Which solvable potential comes closest to a Coulomb centre inside an attractive shell?

In the continuum in three dimensions, H = −½∇² + V(r) in atomic units, with V(r) = −1/r − 0.3e^(−(r − 6)²). With n radial nodes, bound the levels (n = 0, ℓ = 1), (n = 1, ℓ = 0), (n = 0, ℓ = 2) and (n = 1, ℓ = 1) by pointwise comparison with solvable potentials. Errors, in brackets, are relative to the binding energy.

Bounds are rounded outwards (lower ones down, upper ones up). Errors and the gap come from the printed numbers.

Let U be V plus the centrifugal term. If U − W ≥ c everywhere, min–max puts each level above c plus W's level, and U − W ≤ c puts it below. Each c is proved in interval arithmetic, for rounded parameters. Only some of the forms tried are listed. On each side the last is the best, leaving aside any that barely improves on a simpler one. Errors are measured from the middle of the node count's interval.

For n = 0, ℓ = 1, U = −1/r − 0.3e^(−(r − 6)²) + 1/r², and a validated node count gives −0.2250 < E < −0.2249.
- The Morse form, W = ½[α²b²(e^(−2α(r − s)) − 2e^(−α(r − s)))], has the level ½[−α²(b − n − ½)²] if b > n + ½, on the whole line, which only lowers it. With α = 0.16, s = 4.92 and b = 5.78: W = 0.42762752[e^(−0.32(r − 4.92)) − 2e^(−0.16(r − 4.92))] and U − W ≥ −0.0221, tightest at r ≈ 1.5, 6.0 and 38. Adding ½[−(0.16·5.28)²] ≈ −0.3568 gives E ≥ −0.379 (68%).
- The oscillator form, W = ½[s(s − 1)/r² + b²r²], has the level ½[b(4n + 2s + 1)]. With s = 2 and b = 0.0717: W = 1/r² + 0.002570445r² and U − W ≤ −0.2949, tightest at r ≈ 4.2 and 8.0. Adding ½[0.0717·5] ≈ 0.1793 gives E ≤ −0.115 (49%).
- Pseudoharmonic, with s = 7.4 and b = 0.206: W = 23.68/r² + 0.021218r² and U − W ≤ −1.7471, tightest at r ≈ 4.9 and 7.2. Adding ½[0.206·15.8] ≈ 1.6274 gives E ≤ −0.119 (47%).
- The Coulomb form, W = ½[s(s − 1)/r² − b/r], has the level ½[−b²/(2n + 2s)²]. With s = 2 and b = 2: W = 1/r² − 1/r and U − W ≤ 0, tightest at r = 0 and ∞. Adding ½[−(2/4)²] ≈ −0.1250 gives E ≤ −0.125 (44%).
- From above, the search found no gain from moving s away from 2 in the Coulomb form.
The gap is 113%. This is how far the two best curves lie from U:
r | 2.2 | 3.9 | 5.7 | 7.1 | 9.1
probability inside r | 2% | 14% | 51% | 85% | 98%
Morse, below | 0.075 | 0.242 | 0.025 | 0.202 | 0.250
Coulomb, above | 2×10⁻⁷ | 0.004 | 0.274 | 0.089 | 0.00002

For n = 1, ℓ = 0, U = −1/r − 0.3e^(−(r − 6)²), and a validated node count gives −0.2412 < E < −0.2411.
- Kratzer, with s = 0.95 and b = 1.65: W = −0.02375/r² − 0.825/r and U − W ≥ −0.3286, tightest at r ≈ 0.27 and 6.0. Adding ½[−(1.65/3.9)²] ≈ −0.0895 gives E ≥ −0.419 (74%).
- Coulomb, with s = 1 and b = 2: W = −1/r and U − W ≤ 0, tightest at r = 0 and ∞. Adding ½[−(2/4)²] ≈ −0.1250 gives E ≤ −0.125 (48%).

For n = 0, ℓ = 2, U = −1/r − 0.3e^(−(r − 6)²) + 3/r², and a validated node count gives −0.1528 < E < −0.1527.
- Morse, with α = 0.25, s = 5.38 and b = 3.4: W = 0.36125[e^(−0.5(r − 5.38)) − 2e^(−0.25(r − 5.38))] and U − W ≥ −0.03, tightest at r ≈ 1.9, 6.0 and 25. Adding ½[−(0.25·2.9)²] ≈ −0.2628 gives E ≥ −0.293 (92%).
- Coulomb, with s = 3 and b = 2: W = 3/r² − 1/r and U − W ≤ 0, tightest at r = 0 and ∞. Adding ½[−(2/6)²] ≈ −0.0556 gives E ≤ −0.055 (64%).
- Pseudoharmonic, with s = 8.51 and b = 0.229: W = 31.95505/r² + 0.0262205r² and U − W ≤ −2.1237, tightest at r ≈ 5.0 and 7.1. Adding ½[0.229·18.02] ≈ 2.0633 gives E ≤ −0.060 (61%).

For n = 1, ℓ = 1, U = −1/r − 0.3e^(−(r − 6)²) + 1/r², and a validated node count gives −0.05878 < E < −0.05877.
- The search found no useful lower bound of this kind.
- Oscillator, with s = 2 and b = 0.0109: W = 1/r² + 0.000059405r² and U − W ≤ −0.07374, tightest at r ≈ 20. Adding ½[0.0109·9] ≈ 0.04905 gives E ≤ −0.0246 (58%).
- Coulomb, with s = 2 and b = 2: W = 1/r² − 1/r and U − W ≤ 0, tightest at r = 0 and ∞. Adding ½[−(2/6)²] ≈ −0.05556 gives E ≤ −0.0555 (5.6%).

By these comparisons, the step from (n = 1, ℓ = 0) up to (n = 0, ℓ = 1) is between −0.26 and 0.30, which leaves their order open.